Weighted clusters for the transverse-field Ising antiferromagnet on a modulated face-centred cubic lattice, J = (1, 0.3, 0.5, 1), h = 4

Spins 1/2 with Pauli matrices X, Y, Z sit on an infinite face-centred cubic lattice with a periodic pattern of couplings. Its 3D cell has four sites (A1, A2, B1, B2), and B1(1,1,0) is B1 shifted by (1,1,0) cells. Each cell's 24 bonds form four symmetry classes:
class 1, J₁ = 1: A1–B1, A1–B1(1,1,0), A1–B2, A1–B2(−1,1,0), A2–B1, A2–B1(1,1,0), A2–B2(0,0,1), A2–B2(−1,1,1) (making separate nets)
class 2, J₂ = 0.3: A1–B1(1,0,0), A1–B1(0,1,0), A1–B2(−1,0,0), A1–B2(0,1,0), A2–B1(1,0,0), A2–B1(0,1,0), A2–B2(−1,0,1), A2–B2(0,1,1) (making separate nets)
class 3, J₃ = 0.5: A1–A1(1,0,0), A1–A1(0,1,0), A2–A2(1,0,0), A2–A2(0,1,0) (making sheets)
class 4, J₄ = 1: B1–B1(1,0,0), B1–B1(0,1,0), B2–B2(1,0,0), B2–B2(0,1,0) (making sheets)
H = Σ J ZᵢZⱼ − h Σ Xᵢ counts each bond once, with h = 4. Bound the ground-state energy per site, e.

Bounds are rounded outwards (lower ones down, upper ones up). Unless stated otherwise, gaps and percentages come from the printed numbers.

Let z₁, z₂, z₃, z₄ be the means of ⟨ZZ⟩ over each class and x(A), x(B) those of ⟨X⟩ over each letter's sites. Then e = 2z₁ + 0.6 z₂ + 0.5 z₃ + z₄ − 2x(A) − 2x(B). A site's X term anticommutes with its half of its bonds, of norm 3.6 at an A site and 4.6 at a B site. Their squares add, so e ≥ −(1/2)√(4² + 3.6²) − (1/2)√(4² + 4.6²) ≥ −5.7387.

Any state bounds e from above. These repeat a unit along the given cell vectors, perhaps with commuting or disjoint gates on top, so that interval arithmetic can evaluate them on the infinite lattice.
optimized unit | repeated by | e ≤
eight unentangled spins | (1,1,0) (1,−1,0) (0,0,1) | −4.3010
eight spins with 48 commuting gates exp(−iθSᶻSᶻ), one a bond, in local axes | (1,1,0) (1,−1,0) (0,0,1) | −4.3362
one 16-site cluster | (2,0,0) (1,1,−1) (0,2,0) | −4.3180
one 16-site cluster joined by four 4-site gates | (2,0,0) (1,1,−1) (0,2,0) | −4.3282

For Anderson's cluster bound, spread one cell's total couplings, 8 for z₁, 2.4 for z₂, 2 for z₃, 4 for z₄, −8 for x(A) and −8 for x(B), over the matching terms in a cluster, to make an operator W. Averaged over its symmetry copies, ⟨W⟩ = 4e in the ground state, so e ≥ λ/4 for its lowest eigenvalue λ. The weights can be tuned, and other terms added with weights that cancel over equivalent places, since neither changes that average. These are five of 38 clusters tried with tuned weights, each the best trade-off of bound and simplicity in its size range, except IV, picked as a weaker contrast:
I, a class-2 bond with four of its 18 neighbours: A1, B1(1,0,0), A1(1,0,0), A1(0,−1,0), B1, B1(1,1,0)
II, a class-2 bond with six of its 18 neighbours: A1, B1(1,0,0), A2, B2, A1(1,0,0), A1(0,−1,0), B1, B1(1,1,0)
III, a class-2 bond with nine of its 18 neighbours: A1, B1(1,0,0), A2, B1(0,1,0), B1, B1(1,1,0), A1(1,0,0), A1(0,−1,0), B2, A1(−1,0,0), A1(0,1,0)
IV, a class-4 square with seven of its 26 neighbours: B1, B1(1,0,0), B1(1,1,0), B1(0,1,0), A1, A1(1,−1,0), A1(−1,1,0), A1(1,0,0), A1(−1,0,0), A1(0,1,0), A1(0,−1,0)
V, a class-1 square with ten of its 26 neighbours: A1, B1, A2, B1(1,1,0), B1(1,0,0), B1(0,1,0), A1(1,0,0), A1(−1,0,0), A1(0,1,0), A1(0,−1,0), A2(1,0,0), A2(−1,0,0), A2(0,1,0), A2(0,−1,0)

The table has certified lower bounds on e, with the number of free weights in brackets. The gap is from a row's best bound to the best trial state's energy, relative to that energy's magnitude, 4.3362.
cluster | sites | bonds by class | equal weights | tuned weights | added pair terms | added three-site terms | gap | seconds
I | 6 | 4+3+2+2 | −4.6140 | −4.5346 (4) | −4.5338 (8) | −4.5337 (22) | 4.6% | 0.4
II | 8 | 7+6+2+2 | −4.6706 | −4.4741 (10) | −4.4614 (22) | −4.4599 (77) | 2.9% | 3
III | 11 | 9+10+4+4 | −4.5972 | −4.4304 (18) | −4.4190 (60) | not run | 1.9% | 14
IV | 11 | 6+8+8+4 | −4.6216 | −4.4859 (7) | −4.4534 (24) | −4.4512 (106) | 2.7% | 47
V | 14 | 12+12+8+4 | −4.4717 | −4.4255 (4) | −4.4178 (14) | not run | 1.9% | 32
On V, tuned weights close 34% of the gap from −4.4717 and added pair terms 5.7%.

Number the sites of V from 1 to 14. Each row's terms share its weight evenly.
for | terms | equal weight | mean in a ground state of that W | tuned weight
z₁ | 1–2, 1–4, 2–3, 3–4 | 8/3 | −0.466 | 3.6
z₁ | 5–7, 5–10, 5–11, 5–14, 6–8, 6–9, 6–12, 6–13 | 16/3 | −0.377 | 4.4
z₂ | 1–5, 1–6, 3–5, 3–6 | 0.8 | 0.418 | 0.9
z₂ | 2–8, 2–10, 2–12, 2–14, 4–7, 4–9, 4–11, 4–13 | 1.6 | 0.251 | 1.5
z₃ | 1–7, 1–8, 1–9, 1–10, 3–11, 3–12, 3–13, 3–14 | 2 | −0.340 | 2
z₄ | 2–5, 2–6, 4–5, 4–6 | 4 | −0.444 | 4
x(A) | 1, 3 | −1.6 | 0.737 | −4.7
x(A) | 7, 8, 9, 10, 11, 12, 13, 14 | −6.4 | 0.891 | −3.3
x(B) | 2, 4 | −4 | 0.777 | −3.2
x(B) | 5, 6 | −4 | 0.731 | −4.8
Equal weights let x(A) be 0.737 on site 1 but 0.891 on the equivalent site 7. Tuning gives these two terms the weights −2.4 and −0.41, and both means become 0.869 in a mixture of the tuned W's lowest states. With these rounded weights, interval Cholesky factorization proves W ≥ −17.7019, so e ≥ −4.4255.

That optimum still tells apart operators that the lattice makes equivalent. Added terms equalize the sets (a) and (b) in turn, each the best of up to four tried, using two of the ten further free weights.
set | added terms | mean just before its turn | weight
(a) | Z₁Z₃ | 0.241 | −0.14
(a) | Z₇Z₁₁, Z₈Z₁₂, Z₉Z₁₃, Z₁₀Z₁₄ | 0.297 | 0.14
(b) | Y₁Y₂, Y₁Y₄, Y₂Y₃, Y₃Y₄ | 0.143 | 0.78
(b) | Y₅Y₇, Y₆Y₈, Y₆Y₉, Y₅Y₁₀, Y₅Y₁₁, Y₆Y₁₂, Y₆Y₁₃, Y₅Y₁₄ | 0.129 | −0.78
The ten earlier weights are now 4.72, 3.28, 0.95, 1.45, 2, 4, −5.97, −2.03, −3.78, −4.22. With this rounding, W ≥ −17.6888, so e ≥ −4.4222, a gain of 0.0033. With unrounded weights, the two steps bring 57% and 43% of the gain. The table's −4.4178 comes from a separate certificate, with all 14 free weights tuned to seven decimals.

The best lower bound is the table's entry for V with added pair terms, whose certificate isn't printed. So −4.4178 ≤ e ≤ −4.3362, which is 0.0352 to 0.1168 below the unentangled state's −4.3010.
uncertified mean | optimum of cluster V | best trial state | difference × coefficient in e
z₁ | −0.3783 | −0.4769 | −0.1972
z₂ | 0.2911 | 0.4481 | 0.0942
z₃ | −0.2691 | −0.3950 | −0.0630
z₄ | −0.4413 | −0.5546 | −0.1133
x(A) | 0.8670 | 0.7806 | 0.1728
x(B) | 0.7630 | 0.6690 | 0.1880
The last column adds up to 0.0815, which differs from cluster V's gap of 0.0816 owing to rounding.

Retuning cluster III, without added terms, at other values of h gives these bounds, beside some of its uncertified means:
h | e ≥ | x(A) | x(B)
1 | −2.9892 | 0.21 | 0.15
2 | −3.2597 | 0.42 | 0.31
3 | −3.7272 | 0.64 | 0.52
5 | −5.3048 | 0.93 | 0.90
6 | −6.2421 | 0.96 | 0.94
8 | −8.1762 | 0.98 | 0.97
Used as a trial state at another h, the original ground state has energy e + (−0.5 x(A) − 0.5 x(B))(h − 4), which can't be below that row's bound. Since e ≤ −4.3362, h = 6 gives 0.5 x(A) + 0.5 x(B) ≤ (−6.2421 + 4.3362)/(−2) ≤ 0.953 and h = 3 gives 0.5 x(A) + 0.5 x(B) ≥ (−3.7272 + 4.3362)/1 ≥ 0.609.